Second-order perturbation theory made rigorous: a lower bound on the ¹P° energy of Ge²⁴⁺

In Ge²⁴⁺, N = 8 electrons move around a fixed nucleus of charge Z = 32. In atomic units their nonrelativistic Hamiltonian is H = Σ h_i + Σ 1/r_ij, with h = −½∇² − Z/r and the second sum over the 28 pairs. We bound E, the lowest energy with total spin S = 0, orbital angular momentum L = 1 and odd parity, in the continuum and not just in a basis set. H conserves those and the z components of S and L, so we fix them all. States and levels of H always mean those of this sector. Working is shown rounded, but the final bounds have been verified in interval arithmetic from the exact integrals. Bounds on E are rounded outwards, and the windows between them come from the printed numbers. Some other working uses unrounded values, so its last digits may not match, and a number printed as zero may only be small.

Shells and pairs
The levels of h are −Z²/2n², which is −512 for the K shell (1s) and −128 for the L shell (2s and 2p). Call everything orthogonal to them external, or X. There h ≥ −Z²/18 = −56.9. The lowest occupation of the shells is K²L⁶, with a one-electron energy of −(7/4)Z² = −1792. Its only ¹P° term comes from the configuration 1s² 2s 2p⁵. Call it Φ. Here are the hydrogenic pair states ψ, with the mean number of pairs that Φ has in each. The last column is the squared norm of the part of ψ/r₁₂ in which both electrons are external.
pair | number | ⟨r₁₂⟩ | ⟨1/r₁₂⟩ | both external
1s² ¹S | 1 | 0.06836 | 20.00 | 196
1s2s ¹S | 1/2 | 0.1928 | 7.418 | 37.2
1s2s ³S | 3/2 | 0.1957 | 6.014 | 1.01
1s2p ¹P° | 5/2 | 0.1596 | 8.316 | 19.3
1s2p ³P° | 15/2 | 0.1682 | 7.223 | 4.49
2s² ¹S | 0 | 0.2645 | 4.812 | –
2s2p ¹P° | 2 | 0.2102 | 6.125 | 13.1
2s2p ³P° | 3 | 0.2783 | 4.250 | 1.63
2p² ¹S | 2/3 | 0.2135 | 6.938 | 33.6
2p² ³P | 6 | 0.2256 | 5.250 | 3.69
2p² ¹D | 10/3 | 0.2208 | 5.925 | 13.1
The pairs 2s² ¹S and 2p² ¹S have the same symmetry. The element between them is 0.05899 for r₁₂.

The upper bound
Summed over the pairs, the repulsion is 20.00 + (1/2)·7.418 + (3/2)·6.014 + (5/2)·8.316 + (15/2)·7.223 + 2·6.125 + 3·4.250 + (2/3)·6.938 + 6·5.250 + (10/3)·5.925 = 188.6, so the hydrogenic state has the energy −1603.4. With Z − q in place of Z in its orbitals, it has −(7/4)(Z² − q²) + 5.893(Z − q). That is least at q = 1.68, and gives E ≤ −1608.3. Hydrogenic orbitals with the separate charges 31.6 for 1s, 30 for 2s and 28.7 for 2p, made orthogonal in order of n, give E ≤ −1611.4.

Floors under the other states
Bazley's inequality says that 1/r₁₂ ≥ Π(Π r₁₂ Π)⁻¹Π for any projector Π on pair states. For each pair we may choose Π according to where the other electrons are, since that commutes with everything that acts on the pair. Take Π to project on the KK, KL or LL pair states, whichever makes the number of K electrons 2. The resulting Hamiltonian conserves the occupation of the shells. With two K electrons, each pair within the K and L shells keeps a repulsion of 1/⟨r₁₂⟩. The exception is 2s² ¹S with 2p² ¹S, whose 2 × 2 matrix has to be inverted. That gives them 4.029 and 4.991, with −1.113 between them. All other pairs keep nothing.

In K²L⁵X, the K and L electrons must have spin 1/2. Of such terms, 1s² 2s² 2p³ ²D° keeps the least repulsion, 14.63 + 5.186 + 3·5.111 + (3/2)·6.264 + (9/2)·5.946 + 4.029 + (3/2)·4.757 + (9/2)·3.593 + (3/2)·4.433 + (3/2)·4.530 = 112.1. In the same way, each other occupation that occurs in the sector has a floor under its energy.
occupation | one-electron energy ≥ | lowest term | repulsion kept | floor
K²L⁵X | −1720.9 | 1s² 2s² 2p³ ²D° | 112.1 | −1608.8
K²L⁴X² | −1649.8 | 1s² 2s² 2p² with 1s² 2p⁴ ³P | 83.2 | −1566.6
KL⁷ | −1408.0 | – | 0 | −1408.0
KL⁶X | −1336.9 | – | 0 | −1336.9
KL⁵X² | −1265.8 | – | 0 | −1265.8
L⁷X | −952.9 | – | 0 | −952.9
L⁶X² | −881.8 | – | 0 | −881.8
Of the remaining occupations that symmetry doesn't rule out, K²L³X³ has the lowest floor, −1519.8.
Φ itself keeps a repulsion of 150.5, for an energy of −1641.5. So far, then, E ≥ −1641.6.

Treating Φ exactly
We needn't give up any repulsion in Φ. Let μ = ⟨Φ|H|Φ⟩ = −1603.4, and let R = (H − μ)Φ be the residual. Divide the states orthogonal to Φ into parts, such that H is at least the operator that equals μ + g_c on part c, and let w_c be the squared norm of R in that part. For a state aΦ + Σ χ_c, completing the square in each χ_c gives
⟨H − μ + x⟩ ≥ x|a|² + Σ [2 Re(a⟨χ_c|R⟩) + (x + g_c)|χ_c|²] ≥ [x − Σ w_c/(x + g_c)]|a|².
So E ≥ μ − x whenever every x + g_c is positive and x ≥ Σ w_c/(x + g_c). This is the Feshbach–Schur, or Löwdin, bound. Each gap g_c is a floor less μ.

Since Φ is an eigenstate of Σ h_i, R is just the part of (Σ 1/r_ij)Φ that is orthogonal to Φ. Its weight in K²L⁴X² is 2·13.1 + 3·1.63 + (2/3)·33.6 + 6·3.69 + (10/3)·13.1 = 120. Its weight in K²L⁵X can be estimated from the spherical mean Y(r) of the potential that an outer electron feels from the others. The external part of Y times its orbital has a squared norm of ⟨Y²⟩ less the part within K and L, which is 1782 − 1600 = 182 for 2s and 2110 − 1934 = 176 for 2p. That adds up to 1061 over the outer electrons, and with exchange and the other moves it is 911. Its whole squared norm is the variance σ² = 1482, and the lowest gap is g = −5.4. Temple's inequality needs a gap g well above zero, and is of no use here. Our inequality with a single part needs x(x − 5.4) = 1482, or x = 41.3. But not all of R lies at the lowest floor. With one part for each occupation, x = 34.3:
part | weight w | gap g | w/(x + g)
K²L⁵X | 911 | −5.4 | 31.5
K²L⁴X² | 120 | 36.8 | 1.7
KL⁷ | 37.9 | 195.4 | 0.2
KL⁶X | 111 | 266.5 | 0.4
KL⁵X² | 102 | 337.7 | 0.3
L⁷X | 3.80 | 650.5 | 0.0
L⁶X² | 196 | 721.7 | 0.3

Step 1
We can divide a part further by the hydrogenic shell n of its external electrons, counting the continuum as n = ∞. Beyond shell n, each has h ≥ −Z²/2(n + 1)². At each step we try separating the next shell wherever we can, as far as n = 4 for one external electron and n = 3 for two.

Fixing the angular momentum l of a lone external electron fixes the parity of the others and limits their L, which can rule out their lowest term. In each part of K²L⁵X that isn't yet divided by l, we try separating the l with the most weight among those that would raise the floor.

The Hamiltonian H′ behind the floors discards D = H − H′ ≥ 0, whose mean in Φ is Δ = 188.6 − 150.5 = 38.1. With P = |Φ⟩⟨Φ|, our bound amounts to dropping (1 − P)D(1 − P). If we drop (1 − τP)D(1 − τP) instead, R is multiplied by τ, and Φ loses (1 − τ)²Δ. Writing s = Σ w_c/(x + g_c), the condition becomes x ≥ (1 − τ)²Δ + τ²s, which at the best τ is x ≥ sΔ/(s + Δ).

Of the seven divisions that we try, we list the best two.
try | x falls by
separate n = 3 in K²L⁵X | 5.3
separate l = 1 in K²L⁵X | 1.5
use the discarded repulsion | 11.6
So we use the discarded repulsion. Then x = 22.7, with s = 55.9.

Step 2
Of the seven divisions that we try, we list the best three.
try | x falls by
separate n = 3 in K²L⁵X | 2.9
separate l = 1 in K²L⁵X | 0.9
separate n = 3 in K²L⁴X² | 0.1
So we separate n = 3 in K²L⁵X. Then x = 19.8, with:
part | weight w | gap g | w/(x + g)
K²L⁵X with n = 3 for X | 336 | −5.4 | 23.3
K²L⁵X with n ≥ 4 for X | 575 | 19.5 | 14.6

Step 3
The floors don't need any repulsion in Φ. So where Π would put a pair's electron back in the L shell to make K²L⁶, we can instead project on pairs with that electron in shell n = 3. The largest eigenvalue of r₁₂ is under 13.62/Z with a K partner and 16.81/Z with an L partner, so that shell's floor in K²L⁵X rises by 32(2/13.62 + 5/16.81) = 14.2. But Φ then keeps only its KK repulsion, so Δ grows to 173.9.

Of the eight divisions that we try, we list the best three.
try | x falls by
separate l = 1 in K²L⁵X with n = 3 for X | 0.7
separate n = 4 in K²L⁵X | 0.5
separate l = 1 in K²L⁵X with n ≥ 4 for X | 0.2
let the n = 3 electron of K²L⁵X feel the repulsion | −3.6
So we separate l = 1 in K²L⁵X with n = 3 for X, for which the lowest term is 1s² 2s 2p⁴ ²D. Then x = 19.1, with:
part | weight w | gap g | w/(x + g)
K²L⁵X with l = 1 and n = 3 for X | 285 | −1.8 | 16.5
K²L⁵X with l ≠ 1 and n = 3 for X | 50.6 | −5.4 | 3.7

Step 4
Of the seven divisions that we try, we list the best three.
try | x falls by
separate n = 4 in K²L⁵X | 0.5
separate l = 1 in K²L⁵X with n ≥ 4 for X | 0.2
separate n = 3 in K²L⁴X² | 0.1
let the n = 3 electron of K²L⁵X feel the repulsion | −3.8
So we separate n = 4 in K²L⁵X. Then x = 18.6, with:
part | weight w | gap g | w/(x + g)
K²L⁵X with n = 4 for X | 92.2 | 19.5 | 2.4
K²L⁵X with n ≥ 5 for X | 483 | 31.0 | 9.7

Step 5
Of the seven divisions that we try, we list the best three.
try | x falls by
separate l = 1 in K²L⁵X with n = 4 for X | 0.0
separate l = 1 in K²L⁵X with n ≥ 5 for X | 0.1
separate n = 3 in K²L⁴X² | 0.2
let the n = 3 electron of K²L⁵X feel the repulsion | −3.0
We keep a try only if it lowers x by at least 1.2%, before rounding. Here none does, so we stop.

The proof
Take x = 18.6. The lowest gap of any state is −5.4, so every x + g_c is positive, and Σ w_c/(x + g_c) = 284.94/16.815 + 50.616/13.221 + 92.174/38.110 + 483.27/49.630 + 119.55/55.438 + 37.881/214.03 + 111.22/285.14 + 102.13/356.25 + 3.7951/669.14 + 196.18/740.25 = 36.21. With Δ = 38.10, that makes sΔ/(s + Δ) = 18.57 ≤ x. So E ≥ μ − 18.6, with μ ≥ −1603.5.

Result
−1622.1 ≤ E ≤ −1611.4. The window of 10.7 is 5.7% of the hydrogenic state's repulsion, where Bazley's inequality alone left 30.2.